Free energy of the Ising model with couplings of both signs on the bilayer square lattice with two types of bond

The infinite bilayer square lattice has sites A and B in each cell (x,y). With a bare letter meaning cell 0, the bonds of type 1 are the translates of A–A(1,0), A–A(0,1), B–B(1,0) and B–B(0,1); those of type 2 are the translates of A–B. Each site has a spin + or −, and δᵢⱼ is 1 for equal spins and 0 otherwise. The Boltzmann weight has a factor 2^δᵢⱼ for each bond of type 1 and (5/6)^δᵢⱼ for each bond of type 2. Up to a shift of the energy's zero, that is H = −ΣJσᵢσⱼ with βJ₁ = 0.347 and βJ₂ = −0.091. Z sums these weights on a box of N sites with free boundaries. Bound p = lim (ln Z)/N, which is −βf per site.

Bounds are rounded outwards (lower ones down, upper ones up). Gaps and percentages come from the printed numbers.

Give the states +, − independent probabilities (11/12, 1/12) on A; (1/12, 11/12) on B. By Gibbs–Bogoliubov, p is at least any state's entropy plus its mean log weight, here 0.28684 + (61/36) ln 2 + (11/144) ln(5/6), so p ≥ 1.4474.

Order the sites by y, then x, then letter, and write the weight as a product of one factor W per site, which depends on that site and on a few earlier ones, its shield. Summing over the last site turns its W into a number R(shield), and so on backwards, so each site multiplies Z by between min R and max R. Moving a positive factor from some sites in one W to their translates in another leaves p unchanged, and can make R more even. Each site is numbered 0, and its shield 1, 2, … is the first k of its list, but always includes those before the semicolon, with which it interacts.
A: A(−1,0), A(0,−1); A(1,−1), B(−1,0), B(0,−1), A(2,−1), B(1,−1), A(3,−1), A(−2,0), B(2,−1), B(3,−1), B(−2,0)
B: A, B(−1,0), B(0,−1); B(1,−1), B(2,−1), A(1,−1), B(3,−1), B(−2,0), A(−1,0), A(2,−1), B(4,−1), B(−3,0)
Shield states are listed up to reversing all spins.

With nothing moved, only the sites that interact with site 0 matter.
A: W = 2^(δ₀₁ + δ₀₂), so R(++) = 4 + 1 = 5, R(+−) = 2×2 = 4.
B: W = 2^(δ₀₂ + δ₀₃) · (5/6)^δ₀₁, so R(+++) = 10/3 + 1 = 13/3, R(++−) = R(+−+) = 5/3 + 2 = 11/3, R(+−−) = 5/6 + 4 = 29/6.
Hence 4 × 11/3 ≤ e^(2p) ≤ 5 × 29/6, and 1.342 ≤ p ≤ 1.593.

At k = 3, move factors from 1,2 of A to 0,3 of A.
A: W = 2^(δ₀₁ + δ₀₂) · (6/5)^(δ₀₃ − δ₁₂), so R(+++) = 4 + 5/6 = 29/6, R(++−) = 10/3 + 1 = 13/3, R(+−+) = R(+−−) = 12/5 + 2 = 22/5.
B: W = 2^(δ₀₂ + δ₀₃) · (5/6)^δ₀₁, so R(+++) = 10/3 + 1 = 13/3, R(++−) = R(+−+) = 5/3 + 2 = 11/3, R(+−−) = 5/6 + 4 = 29/6.
Hence 13/3 × 11/3 ≤ e^(2p) ≤ 29/6 × 29/6, and 1.382 ≤ p ≤ 1.576.

At k = 4, move factors from 1,2 of A to 0,3 of A; 2,3 of A to 1,0 of A; 2,3 of B to 0,4 of B and 3,4 of B to 2,0 of B.
A: W = 2^(δ₀₁ + δ₀₂) · (9/7)^(δ₀₃ − δ₁₂) · (14/13)^(δ₀₁ − δ₂₃), so R(++++) = R(+++−) = 4 + 13/18 = 85/18, R(++−+) = R(++−−) = 392/117 + 1 = 509/117, R(+−++) = R(+−+−) = 36/13 + 2 = 62/13, R(+−−+) = R(+−−−) = 2 + 117/49 = 215/49.
B: W = 2^(δ₀₂ + δ₀₃) · (5/6)^δ₀₁ · (9/7)^(δ₀₄ − δ₂₃) · (9/8)^(δ₀₂ − δ₃₄), so R(++++) = 326/81, R(+++−) = 47/12, R(++−+) = 247/56, R(++−−) = 83/21, R(+−++) = 40/21 + 2 = 82/21, R(+−+−) = 383/84, R(+−−+) = 13/3, R(+−−−) = 140/243 + 4 = 1112/243.
Hence 509/117 × 82/21 ≤ e^(2p) ≤ 62/13 × 1112/243, and 1.416 ≤ p ≤ 1.542.

Next, arbitrary moved factors are optimized for each side separately, the lower one by a local search, which tries breaking the symmetry only up to k = 10. The upper bound is then the Markov entropy decomposition, which replaces the entropy per site by that of a site given its shield. Gaps are relative to Δ = p − 1.3407, the gain over uniformly random states, which is 0.141 at the midpoint of the best bounds.
k | shield states | p ≥ | p ≤ | gap/Δ | time
2 | 6 | 1.461 | 1.593 | 94% | 0.1 s
3 | 8 | 1.465 | 1.565 | 71% | 0.1 s
4 | 16 | 1.469 | 1.532 | 45% | 0.2 s
5 | 32 | 1.470 | 1.512 | 30% | 0.2 s
6 | 64 | 1.471 | 1.507 | 26% | 0.3 s
8 | 256 | 1.473 | 1.499 | 18% | 0.6 s
10 | 1,024 | 1.475 | 1.491 | 11% | 4 s
12 | 4,096 | 1.475 | 1.489 | 9.9% | 15 s

Adding B(−1,0) for A and B(1,−1) for B at k = 4 divides the gap by 1.6, while adding A(2,−1) for A and A(1,−1) for B at k = 6 removes 14% of it. The Bethe approximation, 1.4708, lies 3.0% of Δ below the best lower bound. At k = 8, the upper bound is 1.593 with nothing moved, no better with one-site factors, 1.500 with pairs, no better with triples and 1.499 with four-site factors, as with all factors.

The local distribution that attains the k = 12 upper bound has, uncertified, ⟨δᵢⱼ⟩ = 0.760 on type 1 and ⟨δᵢⱼ⟩ = 0.317 on type 2, against 0.847 and 0.153 in the product state. With the weight (5/6)^(δᵢⱼ) changed to w^(δᵢⱼ), the bounds on p are these.
w | product state ≥ | k = 8 ≥ | k = 8 ≤
3/5 | 1.428 | 1.440 | 1.463
3/4 | 1.440 | 1.459 | 1.486
4/5 | 1.444 | 1.467 | 1.494
5/6 | 1.447 | 1.473 | 1.499
7/8 | 1.451 | 1.481 | 1.507
10/11 | 1.453 | 1.488 | 1.513
11/10 | 1.501 | 1.535 | 1.560